A random-field ferromagnet on the triangular tube, repeating every 15 sites

The infinite triangular tube has sites (0,0,0), (0,1,0), (0,0,1), repeated with period (1,0,0), with metric R² = x² + y² + yz + z². Spins σ = ±1 have H = −Σ J σσ′ − Σ η σ, with bonds on the pairs at R² = 1. The couplings have period (5,0,0). A cell's sites are a (0,0,0), b (1,0,0), c (2,0,0), d (3,0,0), e (4,0,0), f (0,1,0), g (1,1,0), h (2,1,0), i (3,1,0), j (4,1,0), k (0,0,1), l (1,0,1), m (2,0,1), n (3,0,1), o (4,0,1). Two letters name a bond, which may cross into the next cell. Unless listed, J = 1 and η = 0.

Sample 1: η = 1 on h; η = −2 on b; η = −3 on d; η = −4 on k; η = 4 on n.
Sample 2: η = −1 on f, o; η = 1 on a, d; η = −4 on b; η = 4 on c, e, i, k.
Sample 3: η = −1 on c, f, n; η = 1 on i, l; η = −2 on a, k; η = 2 on e, g, m; η = −3 on j; η = 3 on d, h; η = −4 on o.
Sample 4: η = −1 on n; η = 1 on c; η = −2 on b, k, l; η = −3 on e; η = −4 on i; η = 4 on d, f, g, j.

Bound each sample's ground-state energy per cell, E₀, over all configurations of the infinite lattice.

Per cell, E = −S + 2W, where S is the sum of the strengths |J| and |η|, and W is that sum over the broken (positive) terms. A path of bonds between opposite fields, written [a…b], must break a bond or an end's field. If such paths are weighted so that those through each term add to at most its strength, their total weight is at most W. Those tried here repeat no letter and have at most 6 terms.

Sample 1 has S = 44. Its shortest candidate has 3 terms ([dn]), and the best weights give W ≥ 1. Breaking dn in every cell would pay for it, but gives [bgh] no break. Allowing up to 4, 5 terms (7, 22 candidates) gives 4, 5.
The certificate puts weight 1 on [dn], [bgh], [din], [kon], [blmn]. So E₀ ≥ −44 + 2·5 = −34.
Setting σ = −1 on the whole cell breaks h, n (a single letter is a field), so W = 5 and E₀ = −34. The shortest paths proved 20% of W. A ground state can break terms with spare strength only at zero density, and here these are ab, ae, af, ak, bc, cd, ch, cm, de, ej, eo, fg, fj, fk, gl, hi, hm, ij, jo, kl, d, k.

Sample 2 has S = 54. Its shortest candidates have 3 terms ([ab], [af], [bc], [eo], [fk], [ko]), and the best weights give W ≥ 4. Breaking bc, a, f, o in every cell would pay for these, but gives [blk] no break. Allowing up to 4, 5 terms (22, 64 candidates) gives 5, 6.
The certificate puts weight 1 on [ab], [bc], [eo], [fk], [blk], [bghc]. So E₀ ≥ −54 + 2·6 = −42.
Setting σ = +1 on the whole cell breaks b, f, o, so W = 6 and E₀ = −42. The shortest paths proved 67% of W.

Sample 3 has S = 58. Its shortest candidates have 3 terms ([ae], [cd], [ch], [cm], [dn], [ej], [eo], [fg], [ij], [in], [kl], [mn]), and the best weights give W ≥ 7. Breaking fg, ij, kl, c, e, n in every cell would pay for these, but gives [abl] no break. Allowing up to 4 terms (56 candidates) gives 10.
The certificate puts weight 1 on [ae], [cm], [ej], [fg], [ij], [kl], [mn], [abg], [dno], [deo]. So E₀ ≥ −58 + 2·10 = −38.
Setting σ = −1 only on a, e, f, j, k, o breaks ab, de, fg, ij, kl, no, c, e, n, so W = 10 and E₀ = −38. The shortest paths proved 70% of W. Strength is spare on af, ak, bc, bl, cd, ch, di, fj, fk, gh, gl, hi, hm, in, jo, ko, lm, d, h, j, k, o.

Sample 4 has S = 61. Its shortest candidates have 3 terms ([bc], [bg], [de], [di], [dn], [ej], [fk], [gl], [ij]), and the best weights give W ≥ 9. Breaking bc, bg, de, di, dn, ej, fk, gl, ij in every cell would pay for these, but gives [baf] no break. Allowing up to 4 terms (37 candidates) gives 13.
The certificate puts weight 1 on [bg], [dn], [di], [de], [ej], [fk], [gl], [ij], [bcd], [cml], [eoj], [fak], [ghi]. So E₀ ≥ −61 + 2·13 = −35.
Setting σ = +1 only on d, f, g, j breaks af, bg, cd, de, di, dn, ej, fk, gh, gl, ij, jo, c, so W = 13 and E₀ = −35. The shortest paths proved 69% of W. Strength is spare on ab, ae, bl, ch, fg, fj, hm, in, kl, ko, mn, no, f, g, i, j.

All this took 0.1 s, with the cell's paths already listed.